Quantum Max Cut on a graph with 12 vertices and 22 edges

On 12 qubits, hᵢⱼ = (1 − SWAPᵢⱼ)/2 projects on a singlet. Bound the top eigenvalue λ of Σ hᵢⱼ over the 22 edges 1–2, 1–7, 1–11, 2–3, 2–5, 3–4, 3–11, 4–5, 4–10, 5–6, 5–7, 5–10, 6–7, 6–9, 7–8, 7–11, 8–9, 8–12, 9–10, 10–11, 10–12, 11–12.

Bounds are rounded outwards (lower ones down, upper ones up). Percentages come from the printed bounds, and the share of λ that the matching achieves is rounded down.

Any state's score bounds λ from below. A maximum cut, {1,3,5,7,9,12} | {2,4,6,8,10,11}, misses 1–7, 4–10, 5–7, 10–11, and scores 18/2 as a product state. Singlets on the matching 1–7, 2–5, 3–11, 4–10, 6–9, 8–12 leave 1/4 on the other edges, and score 6 + 16/4 = 10.

From above, a star of d edges has Σh ≤ (d+1)/2, so the positive parts of 2⟨h⟩ − 1 form a fractional matching. Its dual, yᵢ + yⱼ ≥ 1 with y = 1/2 on every vertex, gives λ ≤ (22 + 6)/2 = 14.

Squares of Hermitian operators are nonnegative, and expand by h² = h and {hᵢⱼ, hᵢₖ} = (hᵢⱼ + hᵢₖ − hⱼₖ)/2. Images are under the 4 symmetries generated by (1 4)(2 3)(5 11)(6 12)(7 10)(8 9) and (1 6 4 12)(2 9 3 8)(5 10 11 7).
  (5 − 3(h₁,₂ + h₂,₅) − h₂,₃)² = 25 − 15(h₁,₂ + h₂,₅) − 6h₂,₃ − 1.5(h₁,₃ + h₃,₅) − 4.5h₁,₅, weight 4, 4 images
  (7 − 4(h₁,₂ + h₂,₅) − 2h₂,₃)² = 49 − 28(h₁,₂ + h₂,₅) − 16h₂,₃ − 4(h₁,₃ + h₃,₅) − 8h₁,₅, weight 3, 4 images
  (3 − 2(h₁,₇ + h₁,₁₁ + h₇,₁₁))² = 9 − 6(h₁,₇ + h₁,₁₁ + h₇,₁₁), weight 24, 4 images
The weighted sum is ≥ 0, with constant 4×4×25 + 4×3×49 + 4×24×9 = 1852. Dropping non-edges, each coefficient of −h should reach 144:
  1–2, 3–4, 6–9, 8–12: 4×15 + 3×28 = 144
  1–7, 4–10, 5–6, 11–12: 24×6 = 144
  1–11, 4–5, 6–7, 10–12: 24×6 = 144
  2–3, 8–9: 2×4×6 + 2×3×16 = 144
  2–5, 3–11, 7–8, 9–10: 4×15 + 3×28 = 144
  5–7, 5–10, 7–11, 10–11: 24×6 = 144
So λ ≤ 1852/144 < 12.8612.

Diagonalization certifies 11.92814 ≤ λ ≤ 11.92815. Measured from the lower end, the stars are 17% off and these squares 7.8%. At level k of a hierarchy, a semidefinite program finds the best sum of squares of degree-k polynomials in Paulis or swaps:
  Pauli level 1 (18 moments): λ ≤ 16.9030, 42% off
  swap level 1 (402 moments, 0.1 s): λ ≤ 12.3279, 3.4% off
  Pauli level 2 (402 moments, 0.4 s): λ ≤ 12.0976, 1.4% off
  swap level 1 plus products of two edges (2324 moments, 17 s): λ ≤ 11.92815, <0.001% off

Uncertified ⟨h⟩ at swap level 1 (in brackets, the top eigenstate), for one edge of each symmetry class: 0.71 (0.66) on 1–2, 0.48 (0.33) on 1–7, 0.58 (0.74) on 1–11, 0.58 (0.62) on 2–3, 0.63 (0.66) on 2–5, 0.39 (0.28) on 5–7.

Total spin 6 scores 0. For each lower total spin S, the top eigenvalue, and its bound from swap level 1 with ⟨hS²⟩ = S(S+1)⟨h⟩ imposed:
  S = 5, irrep [11,1], dimension 12 − 1 = 11: x/2 ≈ 3.601, where x³ − 12x² + 39x − 32 = 0; bound 3.619
  S = 4, irrep [10,2], dimension 66 − 12 = 54: 6.505; bound 6.774
  S = 3, irrep [9,3], dimension 220 − 66 = 154: 8.654; bound 9.139
  S = 2, irrep [8,4], dimension 495 − 220 = 275: 10.226; bound 10.836
  S = 1, irrep [7,5], dimension 792 − 495 = 297: 11.362; bound 11.908
  S = 0, irrep [6,6], dimension 924 − 792 = 132: 11.928; bound 12.310
Only S = 0 has a bound reaching λ.

By the printed squares alone, the matching achieves 10/12.8612 ≥ 77.7% of λ.